Does a stack of two dielectric layers reflect at every angle up to 60°?

An infinite stack of period 1 has thicknesses d = 0.4 and 0.6 and permittivities ε = 5 and 16. Let ν be the period over the vacuum wavelength, and λ = (2πν)². Light that has angle θ in vacuum obeys −(p u′)′ = λ w u, with p = 1 and w = ε − sin²θ for TE waves, or p = 1/ε and w = 1 − sin²θ/ε for TM waves. The first gap runs from ν₁ to ν₂. Is any frequency in it for both polarizations and all θ ≤ 60°?

Bounds are rounded outwards (lower ones down, upper ones up). Percentages come from the printed numbers.

As θ grows w falls, so by min–max every edge rises, and only ν₂ at 0° and ν₁ at 60° matter. At 0° the two polarizations have the same bands, so start there with TE. The edges are the two lowest antiperiodic eigenvalues λⱼ = 1/xⱼ, and by Hadamard's theorem the period's transfer matrix has (2 + tr T)/4 = Π(1 − λxⱼ). A layer with r = d/p, m = wd and φ² = λrm multiplies (u, pu′) by [[cos φ, r sin φ/φ], [−λm sin φ/φ, cos φ]]. The running product T is a power series with exact rational coefficients, shown here cut short and rounded:

through layer | r | m | T₁₁ | T₁₂ | T₂₁ | T₂₂
1 | 0.4 | 2 | 1 − 0.4λ + 0.026667λ² | 0.4 − 0.053333λ | −2λ + 0.26667λ² | 1 − 0.4λ + 0.026667λ²
2 | 0.6 | 9.6 | 1 − 4.48λ + 3.8731λ² | 1 − 2.0213λ | −11.6λ + 19.083λ² | 1 − 7.12λ + 6.7595λ²

The full, unrounded product has
(2 + tr T)/4 ≈ 1 − 2.9 λ + 2.658133 λ² − 0.9643108 λ³ + 0.1869990 λ⁴ − 0.02255324 λ⁵ + …

The xⱼ are the Green's operator's eigenvalues, all positive, and Newton's identities give its traces sₙ = Σ xⱼⁿ:
s₁ = Σr Σm/4 = 1×11.6/4 = 2.9
s₂ ≈ 2.9 s₁ − 2.658133 × 2 ≈ 3.093734
s₃ ≈ 2.9 s₂ − 2.658133 s₁ + 0.9643108 × 3 ≈ 4.156175
s₄ ≈ 2.9 s₃ − 2.658133 s₂ + 0.9643108 s₁ − 0.1869990 × 4 ≈ 5.877856
s₅ ≈ 2.9 s₄ − 2.658133 s₃ + 0.9643108 s₂ − 0.1869990 s₁ + 0.02255324 × 5 ≈ 8.551907

Since x₁ ≤ s₁, ν₁ ≥ 0.0934 (Lyapunov, Krein). The ratio sₙ/sₙ₋₁ bounds x₁ from below, being a weighted mean of the xⱼ. Likewise the roots of (s₃ − xs₂)(s₅ − xs₄) = (s₄ − xs₃)² are Ritz values, and bound x₁ and x₂ from below. From these s₂ to s₅, x² − 2.22670x + 1.09146 ≈ 0, so x₁ ≥ 1.4981 and x₂ ≥ 0.728. Each leaves less of s₅ for the other: x₁⁵ + x₂⁵ ≤ s₅, with x₂ ≤ x₁, gives x₁ ≤ 1.5287 and x₂ ≤ 1.01. The exact traces confirm all four. Without rounding, in terms of ν = 1/(2π√x), and ending at other traces, against a true gap of about 0.04160 (uncertified, from the roots of 2 + tr T):

last trace | ν₁ | ν₂ | share of the gap proved
1 | ≥ 0.0934 | ≥ 0.132 | none
2 | [0.120, 0.155] | ≥ 0.142 | none
3 | [0.125, 0.138] | ≥ 0.145 | 16.8%
4 | [0.1275, 0.1331] | [0.149, 0.315] | 38.2%
5 | [0.1287, 0.1301] | [0.159, 0.187] | 69.5%
6 | [0.12913, 0.12927] | [0.1679, 0.1728] | 92.9%
7 | [0.129176, 0.129188] | [0.17034, 0.17106] | 98.9%
8 | [0.1291806, 0.1291816] | [0.17071, 0.17083] | 99.8%
9 | [0.1291809, 0.1291811] | [0.170772, 0.170788] | 99.98%

For TM at 60°:

through layer | r | m | T₁₁ | T₁₂ | T₂₁ | T₂₂
1 | 2 | 0.34 | 1 − 0.34λ + 0.019267λ² | 2 − 0.22667λ | −0.34λ + 0.038533λ² | 1 − 0.34λ + 0.019267λ²
2 | 9.6 | 0.571875 | 1 − 6.349λ + 5.5649λ² | 11.6 − 17.765λ | −0.911875λ + 1.6895λ² | 1 − 4.2288λ + 3.3846λ²

The full, unrounded product has
(2 + tr T)/4 ≈ 1 − 2.6444375 λ + 2.23736 λ² − 0.750351 λ³ + 0.134533 λ⁴ − 0.0150015 λ⁵ + …

s₁ = Σr Σm/4 = 11.6×0.911875/4 = 2.6444375
s₂ ≈ 2.6444375 s₁ − 2.23736 × 2 ≈ 2.51833
s₃ ≈ 2.6444375 s₂ − 2.23736 s₁ + 0.750351 × 3 ≈ 2.99406
s₄ ≈ 2.6444375 s₃ − 2.23736 s₂ + 0.750351 s₁ − 0.134533 × 4 ≈ 3.72932
s₅ ≈ 2.6444375 s₄ − 2.23736 s₃ + 0.750351 s₂ − 0.134533 s₁ + 0.0150015 × 5 ≈ 4.77204

From these s₂ to s₅, x² − 1.9935x + 0.88926 ≈ 0, so x₁ ≥ 1.3196 and x₂ ≥ 0.673. Then x₁ ≤ 1.3590 and x₂ ≤ 0.950. The exact traces confirm all four. Without rounding, in terms of ν = 1/(2π√x), and ending at other traces, against a true gap of about 0.03793015:

last trace | ν₁ | ν₂ | share of the gap proved
1 | ≥ 0.0978 | ≥ 0.138 | none
2 | [0.126, 0.164] | ≥ 0.150 | none
3 | [0.132, 0.146] | ≥ 0.152 | 15.8%
4 | [0.1350, 0.1419] | [0.155, 0.343] | 34.5%
5 | [0.1365, 0.1386] | [0.163, 0.194] | 64.3%
6 | [0.13718, 0.13742] | [0.1722, 0.1776] | 91.7%
7 | [0.137263, 0.137284] | [0.17474, 0.17552] | 98.7%
8 | [0.1372709, 0.1372727] | [0.17513, 0.17525] | 99.8%
9 | [0.1372715, 0.1372717] | [0.175192, 0.175208] | 99.97%

So ν₁ at 60° lies in [0.1372715, 0.1372717] for TM, and nine traces likewise put it in [0.13252, 0.13253] for TE, against [0.170772, 0.170788] for ν₂ at 0°. Hence 0.1372717 < ν < 0.170772 is in the gap throughout, which is 81% of the gap proved at 0°.